Gap of a valence-bond solid of spin 5/2

An infinite chain repeats the sites A, B, of spins 5/2, 5/2. H = Σhᵢ has P(5) on AB and P(2) + 3P(3) + 9P(4) + 27P(5) on BA, where P(J) projects two neighbours on total spin J. Bound the bulk gap Δ.

All bounds are rounded outwards (lower ones down, upper ones up). The percentage width comes from the printed bounds, as does the percentage after “at least”, which is rounded down.

The ground state Ω has n = 1, 4 spin-½ singlets on AB, BA, which caps J at 4, 1, and is unique by the AKLT argument. With x = Sᵢ·Sᵢ₊₁:
AB: J = 0, 1, 2, 3, 4, 5 has x = −35/4, −31/4, −23/4, −11/4, 5/4, 25/4
BA: J = 0, 1, 2, 3, 4, 5 has x = −35/4, −31/4, −23/4, −11/4, 5/4, 25/4, so h = −(4x + 35)(4x + 31)(64x³ − 496x² − 1108x − 28205)/4838400

Upper bounds. The single mode ΣuᵢSᵢᶻΩ is orthogonal to Ω. Sᵢᶻ raises a bond's total spin J by at most 1, so the bond costs K|uᵢ − uᵢ₊₁|², with K the product of the top J's probability, the mean squared matrix element and the first penalty. Correlations are ⟨SᵢᶻSⱼᶻ⟩ = (Sᵢ+1)(Sⱼ+1)/3 times −n/(n+2) for each bond between.
bond | J: probability | squared element | K | −n/(n+2)
AB | 0: 1/15, 1: 14/75, 2: 4/15, 3: 7/25, 4: 1/5 | 4 → 5: 55/108 | 11/108 | −1/3
BA | 0: 5/12, 1: 7/12 | 1 → 2: 16/9 | 28/27 | −2/3
For uᵢ = (−1)ⁱ a cell has energy 41/9 and squared norm 21, so Δ ≤ 41/189. Optimizing a plane wave that alters Ω's matrix-product tensors on 1, 2, 3 sites (13, 112, 368 parameters, 1 s) gives Δ ≤ 0.164, 0.136, 0.1333 at a phase per cell of 0. On 2 sites, waves with Sᶻ = 0, 1, 2 give 0.136, 0.136, 0.376.

On three sites the penalized spins of the two bonds overlap by 6j symbols. The lowest sectors of h₁ + h₂ with several states in which both bonds can be penalized:
sites | total spin | bond spins | overlaps | least nonzero level
ABA | 5/2 | 5 × 2,3,4,5 | [[5√55/84,5√77/252,√11/84,1/252]] | 0.5388
ABA | 7/2 | 5 × 2,3,4,5 | [[5√33/42,√77/21,1/7,1/42]] | 294E⁵ − 12054E⁴ + 126070E³ − 419387E² + 434448E − 72171 = 0, E = 0.2038
ABA | 9/2 | 5 × 2,3,4,5 | [[√3003/84,√65/12,√91/28,1/12]] | 84E⁴ − 3444E³ + 35867E² − 114952E + 97317 = 0, E = 1.331
ABA | 11/2 | 5 × 3,4,5 | [[√182/18,√14/6,2/9]] | 27E³ − 1080E² + 10354E − 24255 = 0, E = 3.523
ABA | 13/2 | 5 × 4,5 | [[√3/2,1/2]] | 2E² − 74E + 531 = 0, E = (37 − √307)/2
BAB has the same least levels as ABA.
Over all sectors, listed or not, the nonzero levels are at least 0.2038 on ABA and BAB. As H² ≥ Σ(hᵢ + hᵢ₊₁)² − Σhᵢ², and h² is at most its largest weight times h, H² ≥ γH holds with γ, set by BA, equal to 0.2038 + 0.2038 − 27, which is not positive.

Lower bounds. Let εₘ be the least nonzero level of m consecutive terms with open ends. Terms more than 1 apart commute, so their products are ≥ 0, and ‖h‖ ≤ 27. Squaring the block and adding its translates, as Knabe did, then gives Δ ≥ (mεₘ − 27)/(m − 1), which no length below makes positive. More flexibly, a semidefinite program makes Σᵢⱼhᵢhⱼ/(m − |i − j|) − γΣhᵢ/m + Y⊗1 − 1⊗Y ≥ 0 on the block, where Y acts on the excited states of m − 1 terms, within each total spin. Over all translates Y cancels and only distant products are missing, so H² ≥ γH and Δ ≥ γ.
m | largest matrix | εₘ ≥ | its total spin and sites | unknowns in Y | γ | seconds
2 | 6 | 0.2038 | 7/2, ABA | 5 | fails (≈ −0.72) | 0.05
3 | 24 | 0.1846 | 1, BABA | 118 | 0.0175 | 0.4
4 | 120 | 0.1660 | 7/2, ABABA | 2701 | 0.1235 | 9

What mattered at m = 3. Each version of that inequality is limited by a worst block state (uncertified), whose products at distance 0, 1, … add up to about the best γ, in units of its energy. With Y = 0 it has 27, 46, 27% of its energy on successive terms, whereas Y forces equal shares, on average over where the block starts.
version | % of its energy in the leading parts of h | products by distance | γ
Y = 0 | AB(5): 55, BA(2): 38, BA(3): 7, the rest: <1 | 1.170, −1.449, 0.057 | none
no products beyond distance 1 | AB(5): 57, BA(2): 35, BA(3): 8, the rest: <1 | 1.178, −1.596 | none
full | AB(5): 57, BA(2): 40, BA(3): 3, the rest: <1 | 1.0664, −1.1440, 0.0953 | 0.0175

So 0.1235 ≤ Δ ≤ 0.1333, a width of 7.4% of the upper bound. The bound from the best explicit u above is too high by at least 62%.